A ladder of bounds on the lowest ¹Σ⁺, ³Σ⁺ and ³Π levels of He₂H³⁺ (line with spacings R and 3R/2, R = 1.25 bohr)

Two electrons move in the continuum around fixed nuclei: He(1), H and He(2) lie on a line in that order, with spacings R and 3R/2, where R = 1.25. In atomic units Ĥ = h₁ + h₂ + 1/r₁₂, with h = −∇²/2 − 2/r_He(1) − 1/r_H − 2/r_He(2). Energies omit the nuclear repulsion, 2/1.25 + 2/1.875 + 4/3.125 ≈ 3.947. The point group is C∞v, of whose rotations about the z axis only multiples of 45° are used to sort the states. In each of the sectors ¹Σ⁺ (totally symmetric), ³Σ⁺ and ³Π (transforming like x), the levels are E₀ ≤ E₁ ≤ …, with each multiplet counted once. Enclose E₀.

Bounds are rounded outwards (lower ones and ρ down, upper ones up). Percentage gaps come from the printed numbers.

The simplest bound unites the centres. With the hydrogen-like g_A = −∇²/2 − 5/r_A, h = (2/5)g_He(1) + (1/5)g_H + (2/5)g_He(2), so dropping the repulsion and filling each g's shells gives at least −25 for singlets (1s²) and −15.625 for triplets (1s 2s). The states of h below −0.566 are counted by the eigenvalues above 1 of its Birman–Schwinger kernel. Expanding that in 1950 Sturmians, with a bound on the rest, shows that eigenvalue number 32 is at most 0.976, so there are only 31: 11×σ + 6×π + 3×δ + φ. Gaussian orbitals |i⟩ approximate those, and 3×π + 5×σ + δ more allow for correlation. Bounds on their residuals prove h ≥ Σ eᵢ|i⟩⟨i| − 0.566(1 − P), where P projects on all 44. These are the main ones used below, with their radius about the centre of charge, their mean inverse distance from each kind of centre (which shows where they sit) and their e:

orbital | √⟨r²⟩ | ⟨1/r_He(1)⟩ | ⟨1/r_H⟩ | ⟨1/r_He(2)⟩ | e
1σ | 1.50 | 1.77 | 1.00 | 0.42 | −3.549
2σ | 1.73 | 0.48 | 0.59 | 1.85 | −3.200
3σ | 1.51 | 0.90 | 1.17 | 0.71 | −2.221
1π | 2.00 | 0.55 | 0.63 | 0.45 | −1.737
4σ | 2.8 | 0.51 | 0.51 | 0.36 | −1.421
2π | 2.5 | 0.47 | 0.46 | 0.51 | −1.343

¹Σ⁺ has 16·17/2 (σ⊗σ) + 9·10/2 (π⊗π) + 4·5/2 (δ⊗δ) + 1·2/2 (φ⊗φ) = 192 configurations. ³Σ⁺ has 16·15/2 (σ⊗σ) + 9·8/2 (π⊗π) + 4·3/2 (δ⊗δ) = 162 configurations. ³Π has 16·9 (σ⊗π) + 9·4 (π⊗δ) + 4·1 (δ⊗φ) = 184 configurations. Without repulsion a configuration has its bare energy, the sum of its e. A state with an electron outside P is only known to lie above −3.549 − 0.566 = −4.115, a ceiling on every bound from these orbitals. Bazley's projection restores part of the repulsion: by Cauchy–Schwarz, 1/r₁₂ is at least the operator that is (Q r₁₂ Q)⁻¹ on a set Q of configurations and 0 elsewhere, so that replacement lowers every level.

Alone in Q, a configuration is lifted by 1/⟨r₁₂⟩, which is less than its true ⟨1/r₁₂⟩, while the others stay at their bare energies. The lowest few are:

sector | configuration | bare | ⟨r₁₂⟩ | bare + 1/⟨r₁₂⟩ | ⟨1/r₁₂⟩
¹Σ⁺ | (1σ)² | −3.549 − 3.549 = −7.098 | 1.284 | −6.32 | 1.11
¹Σ⁺ | 1σ 2σ | −3.549 − 3.200 = −6.749 | 2.460 | −6.34 | 0.580
¹Σ⁺ | (2σ)² | −3.200 − 3.200 = −6.400 | 1.393 | −5.68 | 1.11
¹Σ⁺ | 1σ 3σ | −3.549 − 2.221 = −5.770 | 1.662 | −5.17 | 0.919
³Σ⁺ | 1σ 2σ | −3.549 − 3.200 = −6.749 | 2.870 | −6.40 | 0.380
³Σ⁺ | 1σ 3σ | −3.549 − 2.221 = −5.770 | 1.959 | −5.26 | 0.600
³Σ⁺ | 2σ 3σ | −3.200 − 2.221 = −5.421 | 2.381 | −5.00 | 0.507
³Σ⁺ | 1σ 4σ | −3.549 − 1.421 = −4.970 | 2.720 | −4.60 | 0.432
³Π | 1σ 1π | −3.549 − 1.737 = −5.286 | 2.308 | −4.85 | 0.512
³Π | 2σ 1π | −3.200 − 1.737 = −4.937 | 2.610 | −4.55 | 0.445
³Π | 1σ 2π | −3.549 − 1.343 = −4.892 | 2.839 | −4.54 | 0.431
³Π | 2σ 2π | −3.200 − 1.343 = −4.543 | 2.755 | −4.18 | 0.455

With Q made of all configurations of the lowest orbitals (28 s in all), each sector's first two levels are bounded as follows:

orbitals | size of Q in ¹Σ⁺ | E₀ ≥ | E₁ ≥ | size of Q in ³Σ⁺ | E₀ ≥ | E₁ ≥ | size of Q in ³Π | E₀ ≥ | E₁ ≥
1 | 1 | −6.749 | −6.400 | 0 | −6.749 | −5.770 | 0 | −5.286 | −4.937
2 | 3 | −6.447 | −6.126 | 1 | −6.401 | −5.770 | 0 | −5.286 | −4.937
3 | 6 | −6.439 | −6.102 | 3 | −6.388 | −5.251 | 0 | −5.286 | −4.937
5 | 7 | −6.437 | −6.101 | 3 | −6.388 | −5.251 | 3 | −4.892 | −4.853
8 | 13 | −6.433 | −6.087 | 7 | −6.387 | −5.246 | 8 | −4.847 | −4.567
12 | 25 | −6.432 | −6.076 | 16 | −6.385 | −5.233 | 14 | −4.845 | −4.565
18 | 47 | −6.430 | −6.071 | 34 | −6.384 | −5.229 | 36 | −4.838 | −4.559
31 | 94 | −6.430 | −6.066 | 73 | −6.384 | −5.225 | 87 | −4.835 | −4.556
37 | 134 | −6.425 | −6.039 | 109 | −6.381 | −5.216 | 131 | −4.832 | −4.552
44 | 192 | −6.422 | −6.011 | 162 | −6.381 | −5.203 | 184 | −4.826 | −4.549

For a normalized ψ of K symmetrized correlated Gaussians, λ = ⟨Ĥ⟩ is an upper bound and r = (Ĥ − λ)ψ is the residual. If λ < ρ ≤ E₁, then (Ĥ − E₀)(Ĥ − ρ) ≥ 0, which gives Temple's E₀ ≥ λ − ‖r‖²/(ρ − λ). Even with half its kinetic energy, h is certified to stay above −6.2. So with T the electrons' kinetic energy and any s > 0, Ĥ + c ≥ (T + s)/2 for c = 12.4 + s/2. Dividing the product by Ĥ + c discounts the residual's short wavelengths, and gives the weighted bound E₀ ≥ λ − μ(ρ + c)/(ρ − λ) for a certified μ ≥ 2⟨r|(T + s)⁻¹|r⟩. Both norms are rounded up far enough to cover the rounding of λ.

¹Σ⁺ has ρ = −6.011, s = 2 and c = 13.4:

K | λ | ‖r‖² | μ | Temple's bound | weighted bound | seconds
4 | −6.277 | 7.75 | 0.212 | −35.5 | −12.166 | 0.09
8 | −6.363 | 6.16 | 0.0898 | −23.9 | −8.249 | 0.2
16 | −6.398 | 3.23 | 0.0290 | −14.75 | −6.952 | 0.5
32 | −6.410 | 1.86 | 0.00551 | −11.08 | −6.513 | 1
64 | −6.4120 | 0.842 | 0.000862 | −8.52 | −6.4279 | 2.7
128 | −6.41239 | 0.335 | 6.81×10⁻⁵ | −7.247 | −6.41365 | 8.2
256 | −6.412415 | 0.117 | 6.16×10⁻⁶ | −6.704 | −6.412529 | 29

In the last row ρ − λ = 0.401415, so the weighted bound subtracts 6.16×10⁻⁶·7.389/0.401415 ≤ 0.000114.

³Σ⁺ has ρ = −5.203, s = 2 and c = 13.4:

K | λ | ‖r‖² | μ | Temple's bound | weighted bound | seconds
4 | −6.260 | 7.71 | 0.200 | −13.56 | −7.811 | 0.08
8 | −6.342 | 5.46 | 0.0594 | −11.14 | −6.770 | 0.2
16 | −6.368 | 3.11 | 0.0153 | −9.04 | −6.476 | 0.4
32 | −6.3736 | 1.73 | 0.00249 | −7.86 | −6.3911 | 0.9
64 | −6.37451 | 0.565 | 0.000280 | −6.857 | −6.37647 | 2.5
128 | −6.374616 | 0.234 | 2.31×10⁻⁵ | −6.575 | −6.374778 | 7.9
256 | −6.3746241 | 0.0935 | 2.49×10⁻⁶ | −6.4545 | −6.3746416 | 29

In the last row ρ − λ = 1.1716241, so the weighted bound subtracts 2.49×10⁻⁶·8.197/1.1716241 ≤ 0.0000175.

³Π has ρ = −4.549, s = 2 and c = 13.4 (its Gaussians also reach ³Φ, which Bazley's bound puts above −4.115):

K | λ | ‖r‖² | μ | Temple's bound | weighted bound | seconds
4 | −4.730 | 3.21 | 0.0920 | −22.5 | −9.229 | 0.1
8 | −4.790 | 2.33 | 0.0467 | −14.46 | −6.506 | 0.3
16 | −4.810 | 1.64 | 0.0167 | −11.10 | −5.377 | 0.7
32 | −4.8182 | 0.930 | 0.00409 | −8.28 | −4.9527 | 1.6
64 | −4.8197 | 0.448 | 0.000762 | −6.48 | −4.8447 | 4.1
128 | −4.82006 | 0.180 | 0.000139 | −5.485 | −4.82460 | 12
256 | −4.82010 | 0.121 | 3.32×10⁻⁵ | −5.267 | −4.82119 | 49

In the last row ρ − λ = 0.27110, so the weighted bound subtracts 3.32×10⁻⁵·8.851/0.27110 ≤ 0.00109.

Here are the lower bounds together. In brackets is each one's gap to the best upper bound, relative to the ionization energy (the ion's ground energy, from a separate trial function, less this level's upper bound: −3.547 + 6.412 = 2.865 for ¹Σ⁺, −3.547 + 6.374 = 2.827 for ³Σ⁺, −3.547 + 4.820 = 1.273 for ³Π).

method | ¹Σ⁺ | ³Σ⁺ | ³Π
united centres | −25 (649%) | −15.625 (327%) | −15.625 (849%)
bare | −7.098 (24%) | −6.749 (13%) | −5.286 (37%)
Bazley, one configuration | −6.749 (12%) | −6.401 (0.93%) | −4.937 (9.2%)
Bazley, 44 orbitals | −6.422 (0.33%) | −6.381 (0.23%) | −4.826 (0.46%)
Temple | −6.704 (10%) | −6.4545 (2.8%) | −5.267 (35%)
weighted | −6.412529 (0.0040%) | −6.3746416 (0.00062%) | −4.82119 (0.086%)
E₀ ∈ | [−6.412529, −6.412415] | [−6.3746416, −6.3746241] | [−4.82119, −4.82010]

³Σ⁺ − ¹Σ⁺ is in [0.0377734, 0.0379049], and the first row whose bound on ³Σ⁺ proves that order is "Bazley, one configuration". ³Π − ¹Σ⁺ is in [1.591225, 1.592429], and the first row whose bound on ³Π proves that order is "bare". Adding at least 3.946 for the centres puts ¹Σ⁺ above −2.467, at least 1.533 above separated ground-state He⁺ + He⁺ + H⁺ (−2 − 2 = −4). Adding at least 3.946 for the centres puts ³Σ⁺ above −2.429, at least 1.571 above separated ground-state He⁺ + He⁺ + H⁺. The lowest triplet is ³Σ⁺, as the same methods give ³Π ≥ −4.82119, ³Δ ≥ −4.279 and at least −4.115 in every other sector. The last trial functions have these means, which are not bounds (Σ runs over the electrons, and equivalent centres are averaged):

state | kinetic energy | r₁₂ | 1/r₁₂ | Σ1/r_He(1) | Σ1/r_H | Σ1/r_He(2)
¹Σ⁺ | 3.691 | 2.80 | 0.415 | 2.292 | 1.616 | 2.160
³Σ⁺ | 3.963 | 2.98 | 0.361 | 2.280 | 1.525 | 2.307
³Π | 2.562 | 2.76 | 0.419 | 2.193 | 1.527 | 0.944